Weighted clusters for a compass-type model on an eight-coordinated hexagonal net, K = (−1, −0.3)

Spins 1/2 with Pauli matrices σ = (X, Y, Z) sit on an infinite eight-coordinated hexagonal net. Its 3D cell has three sites (A1 to A3), and A2(0,−1,0) is A2 shifted by (0,−1,0) cells. Each cell's twelve bonds form two symmetry classes:
class 1, K₁ = −1: x-bonds A1–A2(0,−1,0), A1–A3(−1,−1,0), A2–A3(−1,0,1); y-bonds A1–A2, A1–A3, A2–A3(0,0,1) (making a connected net)
class 2, K₂ = −0.3: z-bonds A1–A2(1,1,0), A1–A2(−1,−2,0), A1–A3(1,0,0), A1–A3(−2,−1,0), A2–A3(0,−1,1), A2–A3(−1,1,1) (making separate nets)
H = Σ K σᵞᵢσᵞⱼ counts each bond once. Here γ is the bond's own axis. Bound the ground-state energy per site, e.

Bounds are rounded outwards (lower ones down, upper ones up). Gaps and percentages come from the printed numbers.

Let k₁, k₂ be the means of ⟨σᵞσᵞ⟩ over each class. Then e = −2k₁ − 0.6 k₂. A symmetry that permutes the bonds' axes permutes X, Y and Z with them, by a rotation that includes time reversal if the permutation is odd. A site's half of its bonds splits by axis into anticommuting sums, with norms (1, 1, 0.6) at A1. Their squares add, so e ≥ −√(1² + 1² + 0.6²) ≥ −1.5363.

Any state bounds e from above. These repeat a unit along the given cell vectors, perhaps with commuting or disjoint gates on top, so that interval arithmetic can evaluate them on the infinite lattice.
optimized unit | repeated by | e ≤
three unentangled spins | (1,0,0) (0,1,0) (0,0,1) | −1 + 10⁻⁶
three spins with 12 commuting gates exp(−iθSᶻSᶻ), one a bond, in local axes | (1,0,0) (0,1,0) (0,0,1) | −1.1408
one 15-site cluster | (2,−1,0) (1,2,0) (1,0,1) | −1.0912
one 15-site cluster joined by three 4-site and one 3-site gate | (2,−1,0) (1,2,0) (1,0,1) | −1.1346

For Anderson's cluster bound, spread one cell's total couplings, −6 for k₁ and −1.8 for k₂, over the matching terms in a cluster, to make an operator W. Averaged over its symmetry copies, ⟨W⟩ = 3e in the ground state, so e ≥ λ/3 for its lowest eigenvalue λ. The weights can be tuned, and other terms added with weights that cancel over equivalent places, since neither changes that average. These are five of 46 clusters tried with tuned weights, each the best trade-off of bound and simplicity in its size range, except V, picked as a weaker contrast:
I, A1 with two of its eight neighbours and two further sites: A1, A2, A2(0,−1,0), A3(−1,0,1), A3(0,−1,1)
II, a square with three of its 23 neighbours: A1, A3, A1(2,1,0), A3(1,0,0), A2(1,0,−1), A1(1,0,0), A1(1,1,0)
III, A1 with six of its eight neighbours and two further sites: A1, A2, A2(0,−1,0), A3, A3(−1,−1,0), A2(1,1,0), A2(−1,−2,0), A1(1,1,0), A1(−1,−1,0)
IV, A1 with six of its eight neighbours and four further sites: A1, A2, A2(0,−1,0), A3, A3(−1,−1,0), A2(1,1,0), A2(−1,−2,0), A1(1,1,0), A1(−1,−1,0), A3(−1,0,1), A3(0,−1,1)
V, a square with seven of its 23 neighbours: A1, A3, A1(2,1,0), A3(1,0,0), A2(1,0,−1), A1(1,0,0), A1(1,1,0), A3(−1,−1,0), A3(2,1,0), A2(0,−1,0), A2(2,1,0)

The table has certified lower bounds on e, with the number of free weights in brackets. The gap is from a row's best bound to the best trial state's energy, relative to that energy's magnitude, 1.1408.
cluster | sites | bonds by class | equal weights | tuned weights | added pair terms | added four-site terms | gap | seconds
I | 5 | 4+2 | −1.5349 | −1.5334 (1) | −1.5334 (3) | none free | 34% | <0.1
II | 7 | 6+2 | −1.4801 | −1.4529 (2) | −1.4529 (10) | none free | 27% | 0.1
III | 9 | 8+4 | −1.4448 | −1.4151 (4) | −1.4151 (20) | not run | 24% | 0.2
IV | 11 | 10+6 | −1.4351 | −1.3665 (6) | −1.3665 (31) | not run | 20% | 3
V | 11 | 10+6 | −1.6088 | −1.4318 (6) | −1.4160 (35) | not run | 24% | 4
On IV, tuned weights close 23% of the gap from −1.4351 and added pair terms none.

Number the sites of IV from 1 to 11. Each row's terms share its weight evenly.
for | terms | equal weight | mean in a ground state of that W | tuned weight
k₁ | 1–2, 1–3 | −1.2 | 0.426 | −2.4
k₁ | 1–4, 1–5 | −1.2 | 0.552 | −1.9
k₁ | 2–10, 3–11 | −1.2 | 0.766 | −0.8
k₁ | 4–8, 5–9 | −1.2 | 0.624 | −0.5
k₁ | 6–8, 7–9 | −1.2 | 0.723 | −0.4
k₂ | 1–6, 1–7 | −0.6 | 0.364 | −1
k₂ | 2–9, 3–8 | −0.6 | 0.224 | −0.4
k₂ | 2–11, 3–10 | −0.6 | 0.404 | −0.4
Equal weights let k₁ be 0.426 on 1–2 but 0.766 on the equivalent 2–10. Tuning gives these two terms the weights −1.2 and −0.40, and both means become 0.587 in a mixture of the tuned W's lowest states. With these rounded weights, interval Cholesky factorization proves W ≥ −4.1008, so e ≥ −1.3670. The table's −1.3665 comes from a separate certificate, with the weights tuned to seven decimals.

The best lower bound is the table's entry for IV with tuned weights, whose certificate isn't printed. So −1.3665 ≤ e ≤ −1.1408, which is 0.1408 to 0.3665 below the unentangled state's −1. Diagonalizing 12 sites with periods (2,0,0) (0,2,0) (0,0,1) gives an uncertified −1.2205.
uncertified mean | optimum of cluster IV | best trial state | difference × coefficient in e
k₁ | 0.5874 | 0.5508 | 0.0732
k₂ | 0.3194 | 0.0653 | 0.1525
The last column adds up to 0.2257, which is cluster IV's gap.

Retuning cluster IV, without added terms, at other values of K₂ gives these bounds, beside its uncertified means:
K₂ | e ≥ | k₁ | k₂
−0.9 | −2.0744 | 0.30 | 0.82
−0.7 | −1.7708 | 0.40 | 0.69
−0.5 | −1.5303 | 0.51 | 0.50
−0.1 | −1.2733 | 0.62 | 0.14
0.1 | −1.2733 | 0.62 | −0.14
0.5 | −1.5303 | 0.51 | −0.50
Used as a trial state at another K₂, the original ground state has energy e + (2k₂)(K₂ + 0.3), which can't be below that row's bound. Since e ≤ −1.1408, K₂ = 0.1 gives k₂ ≥ (−1.2733 + 1.1408)/0.8 ≥ −0.166 and K₂ = −0.9 gives k₂ ≤ (−2.0744 + 1.1408)/(−1.2) ≤ 0.778.